Lehmann's bounds on three ¹Σ⁺ levels of NeHe¹⁰⁺ at R = 1.25 bohr

Two electrons move in the continuum around fixed nuclei: Ne and He are a distance R apart, where R = 1.25. In atomic units Ĥ = h₁ + h₂ + 1/r₁₂, with h = −∇²/2 − 10/r_Ne − 2/r_He. Energies omit the nuclear repulsion, 20/1.25 = 16. The point group is C∞v, of whose rotations about the z axis only multiples of 45° are used to sort the states. In the sector ¹Σ⁺ (totally symmetric), the levels are E₀ ≤ E₁ ≤ …, with each multiplet counted once. Enclose the lowest few together.

Energy bounds are rounded outwards (lower ones and ρ down, upper ones up), and certified gaps are rounded up. Heights above E₀ and their percentages come from the printed bounds.

The states of h below −3.6 are counted by the eigenvalues above 1 of its Birman–Schwinger kernel. Expanding that in 1300 Sturmians, with a bound on the rest, shows that eigenvalue number 31 is at most 0.957, so there are only 30: 10×σ + 6×π + 3×δ + φ. Gaussian orbitals |i⟩ approximate those, and 5×σ + 3×π + δ more allow for correlation. Bounds on their residuals prove h ≥ Σ eᵢ|i⟩⟨i| − 3.6(1 − P), where P projects on all 43. These are the main ones used below, with their radius about the centre of charge, their mean inverse distance from each kind of centre (which shows where they sit) and their e:

orbital | √⟨r²⟩ | ⟨1/r_Ne⟩ | ⟨1/r_He⟩ | e
1σ | 0.271 | 10.00 | 0.80 | −51.617
2σ | 0.531 | 2.42 | 1.10 | −14.613
3σ | 0.723 | 2.53 | 0.64 | −13.779
4σ | 1.1 | 1.13 | 2.37 | −9.254
5σ | 1.2 | 1.13 | 0.73 | −6.950
6σ | 1.5 | 1.15 | 0.47 | −6.482
7σ | 1.4 | 0.96 | 1.27 | −5.238

Without repulsion a configuration has its bare energy, the sum of its e. A state with an electron outside P is only known to lie above −51.617 − 3.6 = −55.217, a ceiling on every bound from these orbitals. Bazley's projection restores part of the repulsion: by Cauchy–Schwarz, 1/r₁₂ is at least the operator that is (Q r₁₂ Q)⁻¹ on a set Q of configurations and 0 elsewhere, so that replacement lowers every level.

Alone in Q, a configuration is lifted by 1/⟨r₁₂⟩, which is less than its true ⟨1/r₁₂⟩, while the others stay at their bare energies. The lowest few are:

sector | configuration | bare | ⟨r₁₂⟩ | bare + 1/⟨r₁₂⟩ | ⟨1/r₁₂⟩
¹Σ⁺ | (1σ)² | −51.617 − 51.617 = −103.234 | 0.2187 | −98.66 | 6.25
¹Σ⁺ | 1σ 2σ | −51.617 − 14.613 = −66.230 | 0.5778 | −64.50 | 2.40
¹Σ⁺ | 1σ 3σ | −51.617 − 13.779 = −65.396 | 0.5662 | −63.63 | 2.46
¹Σ⁺ | 1σ 4σ | −51.617 − 9.254 = −60.871 | 1.169 | −60.02 | 1.13
¹Σ⁺ | 1σ 5σ | −51.617 − 6.950 = −58.567 | 1.157 | −57.70 | 1.11
¹Σ⁺ | 1σ 6σ | −51.617 − 6.482 = −58.099 | 1.252 | −57.30 | 1.13
¹Σ⁺ | 1σ 7σ | −51.617 − 5.238 = −56.855 | 1.400 | −56.14 | 0.964

That projection supplies a ρ ≤ Eₙ. Take the lowest n Ritz functions ψ of K correlated Gaussians, with upper bounds λ and residuals r = (Ĥ − λ)ψ. If their matrix of (Ĥ − x)(Ĥ − ρ) has k negative eigenvalues, then at least k levels lie between x and ρ, so Eₙ₋ₖ > x. That is Lehmann's bound. Even with half its kinetic energy, h is certified to stay above −107. So with T the electrons' kinetic energy and any s > 0, Ĥ + c ≥ (T + s)/2 for c = 214 + s/2. Dividing the product by Ĥ + c gives a weighted bound, in which (ρ + c)μ takes the place of ‖r‖² when x is near λ, for a certified μ ≥ 2⟨r|(T + s)⁻¹|r⟩. For comparison, "one by one" estimates the gap from applying that to single functions from the top down, each taking as its ρ the better of the result for the level above and Bazley's bound on it.

¹Σ⁺ has 15·16/2 (σ⊗σ) + 9·10/2 (π⊗π) + 4·5/2 (δ⊗δ) + 1·2/2 (φ⊗φ) = 176 configurations. With Q made from the lowest orbitals:

orbitals | size of Q | E₀ ≥ | E₁ ≥ | E₂ ≥ | E₃ ≥
1 | 1 | −98.662 | −66.230 | −65.396 | −60.871
2 | 3 | −98.602 | −65.396 | −64.472 | −60.871
4 | 4 | −98.593 | −65.396 | −64.465 | −60.871
5 | 7 | −98.518 | −64.469 | −63.554 | −60.871
8 | 13 | −98.505 | −64.404 | −63.545 | −59.952
13 | 22 | −98.489 | −64.371 | −63.541 | −59.951
18 | 47 | −98.465 | −64.345 | −63.461 | −59.898
30 | 83 | −98.452 | −64.338 | −63.435 | −59.898
35 | 126 | −98.270 | −64.214 | −63.284 | −59.828
43 | 176 | −97.564 | −64.066 | −63.126 | −59.780

Take n = 3, ρ = −59.78, s = 50 and c = 239. In brackets is each Ritz value's gap to its weighted lower bound, with both rounded outwards:

K | λ₀ | λ₁ | λ₂ | seconds
12 | −96.944 (19.157) | −63.329 (39.100) | −62.348 (36.506) | 0.3
24 | −97.071 (0.458) | −63.884 (7.631) | −62.957 (6.696) | 0.6
48 | −97.104 (0.038) | −63.972 (0.914) | −63.026 (0.839) | 1.5
96 | −97.1074 (0.0033) | −63.980 (0.079) | −63.033 (0.062) | 4.1
192 | −97.10765 (0.00042) | −63.9815 (0.0078) | −63.033 (0.012) | 13
384 | −97.107684 (0.000041) | −63.9815 (0.0017) | −63.0340 (0.0015) | 54

At K = 384, the certified gaps compare with the estimates from the matrix's diagonal alone:

level | ‖r‖²/(ρ − λ) | unweighted gap | μ(ρ + c)/(ρ − λ) | weighted gap | one by one
E₀ | 50.6/37.327684 ≈ 1.4 | 1.4 | 7.97×10⁻⁶·179.22/37.327684 ≈ 3.8×10⁻⁵ | 0.000041 | 4.2×10⁻⁵
E₁ | 57.1/4.2015 ≈ 14 | 17 | 3.61×10⁻⁵·179.22/4.2015 ≈ 0.0015 | 0.0017 | 0.0067
E₂ | 56.4/3.2540 ≈ 17 | 15 | 2.67×10⁻⁵·179.22/3.2540 ≈ 0.0015 | 0.0015 | 0.0015

level | leading configurations (uncertified) | best enclosure | height above E₀
E₀ | (1σ)² over 99% | [−97.107725, −97.107684] | —
E₁ | 1σ 2σ 96% | [−63.9832, −63.9815] | [33.124484, 33.126225] (±0.0026%)
E₂ | 1σ 3σ 97% | [−63.0355, −63.0340] | [34.072184, 34.073725] (±0.0023%)